Infinite repulsion and resonating singlets on a graph of five sites and eight bonds

N electrons, at most one to a site, have the one-particle Hamiltonian T for each spin. Enclose the lowest eigenvalue E₀ for
  (a) T = (−2c₁†c₂ − 2c₁†c₃ − c₁†c₄ − c₁†c₅ − 2c₂†c₃ − c₃†c₄ − c₃†c₅ − c₄†c₅ + h.c.) − 3c₁†c₁ − 6c₂†c₂ − c₃†c₃ + c₅†c₅; N = 4
  (b) T = (−c₁†c₂ − 2c₁†c₃ − c₁†c₄ − c₁†c₅ − c₂†c₃ − c₃†c₄ − c₃†c₅ − c₄†c₅ + h.c.) − 2c₁†c₁ − 2c₃†c₃; N = 4
  (c) T = (−c₁†c₂ − 2c₁†c₃ − c₁†c₄ − c₁†c₅ − c₂†c₃ − c₃†c₄ − c₃†c₅ − c₄†c₅ + h.c.) − 2c₁†c₁ − c₃†c₃; N = 4
  (d) T = (−c₁†c₂ − 2c₁†c₃ − c₁†c₄ − c₁†c₅ − c₂†c₃ − c₃†c₄ − c₃†c₅ − c₄†c₅ + h.c.) − 2c₁†c₁ + c₂†c₂ − 2c₃†c₃; N = 4

Bounds are rounded outwards (lower ones down, upper ones up). Percentages come from the rounded numbers as printed.

(a) Let P remove double occupancy, so that the Hamiltonian is H = PTP, summed over spins. For b = Σ vᵢcᵢ, the positive operator bPb†, summed over spins, acts as 2Σ vᵢ²(1 − nᵢ) minus the cross terms of b†b (Brandt and Giesekus). With b = c₁ + 2c₂ + c₃, c₁ + c₃ + c₄ + c₅, the vᵢ² add to (2, 4, 2, 1, 1), and
  H = Σ bPb† − 20 + n₁ + 2n₂ + 3n₃ + 2n₄ + 3n₅.
Filling the four sites with the smallest coefficients gives E₀ ≥ −20 + 8 = −12.

Apply every b† of both spins to the vacuum, and then P. Each Pb† annihilates the result, since Pb†P = Pb† and b†² = 0. Up to a common factor, each b†↑b†↓ places one singlet (i,j) = (c†ᵢ↑c†ⱼ↓ + c†ⱼ↑c†ᵢ↓)/√2 with amplitude vᵢvⱼ. Two coverings of the same sites form loops together, and overlap by (−½)^(N/2 − loops). Each row collects the coverings with the same empty sites:
empty sites | state | squared norm
1 | 2(2,3)(4,5) | 4
2 | (1,3)(4,5) | 1
3 | 2(1,2)(4,5) | 4
4 | 2(1,2)(3,5) + 2(1,5)(2,3) | 4 + 4 − 4 = 4
5 | 2(1,2)(3,4) + 2(1,4)(2,3) | 4 + 4 − 4 = 4
The squares vanish on this state. Its energy is the rest of H with every nᵢ = 1, less the empty sites' coefficients averaged by these norms: ⟨H⟩ = −9 − (4 + 5·2 + 8·3)/17 = −191/17 ≤ −11.2352.

Hence −12 ≤ E₀ ≤ −11.2352, a gap of 62% of the trial energy's depth below the best single configuration (at −10). Numerically (uncertified) E₀ ≈ −11.4735, so the lower bound has 69% of the slack.

(b) With b = c₁ + c₂ + c₃, c₁ + c₃ + c₄ + c₅, the vᵢ² add to (2, 1, 2, 1, 1), and
  H = Σ bPb† − 14 + 2n₁ + 2n₂ + 2n₃ + 2n₄ + 2n₅.
Filling the four sites with the smallest coefficients gives E₀ ≥ −14 + 8 = −6.

The projected product has the parts
empty sites | state | squared norm
1 | (2,3)(4,5) | 1
2 | (1,3)(4,5) | 1
3 | (1,2)(4,5) | 1
4 | (1,2)(3,5) + (1,5)(2,3) | 1 + 1 − 1 = 1
5 | (1,2)(3,4) + (1,4)(2,3) | 1 + 1 − 1 = 1
This state is not zero, the squares vanish on it, and it leaves only the costliest sites empty. The bounds meet, so E₀ = −6.

(c) With b = c₁ + c₂ + c₃, c₁ + c₃ + c₄ + c₅, the vᵢ² add to (2, 1, 2, 1, 1), and
  H = Σ bPb† − 14 + 2n₁ + 2n₂ + 3n₃ + 2n₄ + 2n₅.
Filling the four sites with the smallest coefficients gives E₀ ≥ −14 + 8 = −6.

The projected product has the parts
empty sites | state | squared norm
1 | (2,3)(4,5) | 1
2 | (1,3)(4,5) | 1
3 | (1,2)(4,5) | 1
4 | (1,2)(3,5) + (1,5)(2,3) | 1 + 1 − 1 = 1
5 | (1,2)(3,4) + (1,4)(2,3) | 1 + 1 − 1 = 1
So ⟨H⟩ = −3 − (4·2 + 3)/5 = −26/5 = −5.2.

Hence −6 ≤ E₀ ≤ −5.2, a gap of 36% of the trial energy's depth below the best single configuration (at −3). Numerically E₀ ≈ −5.2565, so the lower bound has 93% of the slack.

(d) With b = c₁ + c₂ + c₃, c₁ + c₃ + c₄ + c₅, the vᵢ² add to (2, 1, 2, 1, 1), and
  H = Σ bPb† − 14 + 2n₁ + 3n₂ + 2n₃ + 2n₄ + 2n₅.
Filling the four sites with the smallest coefficients gives E₀ ≥ −14 + 8 = −6.

The projected product has the parts
empty sites | state | squared norm
1 | (2,3)(4,5) | 1
2 | (1,3)(4,5) | 1
3 | (1,2)(4,5) | 1
4 | (1,2)(3,5) + (1,5)(2,3) | 1 + 1 − 1 = 1
5 | (1,2)(3,4) + (1,4)(2,3) | 1 + 1 − 1 = 1
So ⟨H⟩ = −3 − (4·2 + 3)/5 = −26/5 = −5.2.

Hence −6 ≤ E₀ ≤ −5.2, a gap of 67% of the trial energy's depth below the best single configuration (at −4). Numerically E₀ ≈ −5.3028, so the lower bound has 87% of the slack.